Bose–Hubbard model on the anisotropic triangular lattice at fixed chemical potential: moment bootstrap

Each site of the infinite anisotropic triangular lattice (parallel chains, joined by zigzag bonds) holds any number of bosons, n = b†b. A site has 2 chain bonds and 4 zigzag bonds.
H = −Σ_chain (b_i†b_j + h.c.) − ½ Σ_zigzag (b_i†b_j + h.c.) + 15 Σ n_i(n_i − 1) − 12 Σ n_i.
Bound e, the lowest energy per site over all particle numbers.

Bounds and proved ranges are rounded outwards (lower ends down, upper ends up). Gaps come from the rounded bounds.

For a first lower bound, dropping (b_i − b_j)†(b_i − b_j) ≥ 0 from every bond leaves 15n(n − 1) − 16n on each site. For n = 0, 1, 2, … this convex function starts 0, −16, −2, 42, so e ≥ −16.

Trial states give the upper bounds −12 from mean-field theory, which has n = 1; −12.099 from a product of clusters of 4 sites. A pair gas starts from n = 1 everywhere, with energy −12. Exciting a bond to the normalized first-order correction to its two sites costs Δ = 30, with matrix element τ = 2 and 1 on chain and zigzag bonds. Let ψ be the square root of a distribution that excites disjoint bonds with weight y² each, y = 0.065 and 0.033. As ψ ≥ 0 and no off-diagonal element of H is positive, other hops can be dropped, and a bond that is excited with probability w adds at most w(Δ − 2τ/y). The monomer–dimer recursion gives w ≥ 0.004136 and 0.001063. With 1 and 2 bonds per site that adds at most −0.195, so e ≤ −12.195.

The bootstrap works with the moments of a large periodic lattice's ground state, which stays a ground state when averaged over the space group, complex conjugation and the global phase. Let 1 be a neighbour of site 0 across a chain bond and 2 be a neighbour across a zigzag bond, and average over the choices. Then
e = −12⟨n⟩ + 15⟨b†²b²⟩ − 2⟨b₀†b₁⟩ − 2⟨b₀†b₂⟩.
Minimizing this under constraints that the ground state obeys gives a lower bound. For any operators O, the matrix ⟨O†O′⟩ is positive (positivity), and ⟨[H, O]⟩ = 0 (stationarity). As no O can lower the energy, the matrix G(O, O′) = ½⟨O†[H, O′] + O′†[H, O]⟩ is positive too (stability). For example,
G(b, b) = 12⟨n⟩ − 30⟨b†²b²⟩ + 2⟨b₀†b₁⟩ + 2⟨b₀†b₂⟩
G(b†, b†) = −12 + 48⟨n⟩ + 30⟨b†²b²⟩ − 2⟨b₀†b₁⟩ − 2⟨b₀†b₂⟩
G(n, n) = 2⟨b₀†b₁⟩ + 2⟨b₀†b₂⟩
G(b², b²) = −6⟨b†²b²⟩ − 60⟨b†³b³⟩ + 4⟨b₀†²b₀b₁⟩ + 4⟨b₀†²b₀b₂⟩
G(b†b², b†b²) = −18⟨b†²b²⟩ − 78⟨b†³b³⟩ − 30⟨b†⁴b⁴⟩ + 4⟨b₀†²b₀b₁⟩ + 4⟨b₀†²b₀b₂⟩ + 2⟨b₀†³b₀²b₁⟩ + 2⟨b₀†³b₀²b₂⟩
G(b†², b†²) = 12 + 384⟨n⟩ + 366⟨b†²b²⟩ + 60⟨b†³b³⟩ − 8⟨b₀†b₁⟩ − 8⟨b₀†b₂⟩ − 4⟨b₀†²b₀b₁⟩ − 4⟨b₀†²b₀b₂⟩
G(b, b†b²) = −18⟨b†²b²⟩ − 30⟨b†³b³⟩ + 2⟨b₀†²b₀b₁⟩ + 2⟨b₀†²b₀b₂⟩

The first rung is positivity for the operators 1, b₀², b₀³, and b, b† and n on site 0 and its 6 neighbours. Later rungs add stationarity and stability, which grow with the moments in use, and these groups of operators with their adjoints (not counting any that the first rung has):
hops (12 operators): b_i†b_j, n_j on bonds at site 0
far (24 operators): b within two steps
cubics (62 operators): b_i, n_i b_i, n_i b_j, b_i†b_j² on the hops' bonds
pairs (25 operators): b_i², b_i b_j there
quartics (37 operators): b_i†²b_i², b_i†²b_i b_j, n_i n_j there
integers: ⟨O†(n₀ − m)(n₀ − m − 1)O′⟩ is positive, for m = 0…3 and O of degree 2 or less
Each dual certificate is checked in interval arithmetic. Its residual is controlled by a priori bounds ⟨b†ᵏbᵏ⟩ ≤ 1.6, 0.82, 0.19, 0.078, … for k = 1, 2, …, which follow from G(bᵏ, bᵏ) ≥ 0.

Each row keeps the earlier constraints. Where there was a choice, the first column shows the gap that each candidate would leave, and the best was taken. Gaps to −12.195 are relative to the size of the best trial state's retained hopping energy, which is 0.383.
gap if added | added | moments | largest matrix | e ≥ | gap | seconds (other candidates excluded)
– | first rung | 15 | 8 | −16.017 | 998% | 0.03
– | stationarity and stability | 26 | 8 | −16.017 | 998% | 0.04
hops 114%, far 998%, cubics 73%, pairs 996%, quartics 728%, integers 992% | cubics | 140 | 38 | −12.476 | 73% | 0.1
hops 39%, far 64%, pairs 69%, quartics 40%, integers 31% | integers | 222 | 38 | −12.313 | 31% | 0.3
hops 30%, far 17%, pairs 31%, quartics 31% | far | 310 | 50 | −12.262 | 17% | 0.6
hops 17%, pairs 17%, quartics 17% | hops | 375 | 50 | −12.261 | 17% | 2
pairs 17%*, quartics 15% | quartics | 1371 | 57 | −12.251 | 15% | 10
– | pairs | 1371 | 57 | −12.251 | 15% | 11
The last rung has 133 stationarity equations. Its gap is 87% without stability, 32% without cubics, 26% without far, 17%* without quartics, 16% without hops and still 15% without any one of integers, stationarity or pairs. An asterisk means that the solver stalled short of the optimum, and the entry is the best that was certified with those constraints or some of them.

Some optimal moments of the first and last rungs follow. They are uncertified, and quantities at an optimum use their unrounded values. Extremizing a moment on the last rung, with the energy held below the best trial state's, proves a range for it. A dash marks a first-rung moment that isn't in e, or a range that wasn't calculated.
moment | first rung | last rung | proved range
⟨n⟩ | 1.033 | 0.999 | 0.988 to 1.004
⟨b†²b²⟩ | 0.034 | 0.023 | 0.012 to 0.027
⟨b₀†b₁⟩ | 1.033 | 0.176 | 0.122 to 0.202
⟨b₀†b₂⟩ | 1.033 | 0.124 | –
⟨n₀n₁⟩ | – | 0.992 | –
⟨b†³b³⟩ | – | 0.0002 | –
At the last optimum, G(b, b†b²)² ≤ G(b, b) G(b†b², b†b²) reads 0.103² ≤ 11.9 × 0.207. The bounds leave open whether the density is exactly 1. In all, −12.251 ≤ e ≤ −12.195. Fitted to the last rung's moments, the operator A ≈ b₀ + 23.8n₀b₀ − 1.88 Σ_chain b_j − 0.86 Σ_zigzag b_j + 0.29n₀ Σ_chain b_j + 0.11n₀ Σ_zigzag b_j − 1.52 Σ_chain n_j b_j − 0.69 Σ_zigzag n_j b_j has ⟨A†A⟩ = 0.074 before rounding, against 1.0 for its first term alone, so its square is a nearly tight constraint.

With stationarity, stability, cubics, integers and far added, at other chemical potentials:
coefficient of Σ n | e ≥ | trial state's e | ⟨n⟩
3 | −0.151 | −0.082 | 0.08 to 0.30
−9/2 | −4.82 | −4.69 | 0.80 to 1.01
−39/2 | −19.779 | −19.695 | 0.995 to 1.062
−27 | −29.18 | −28.26 | 1.15 to 1.69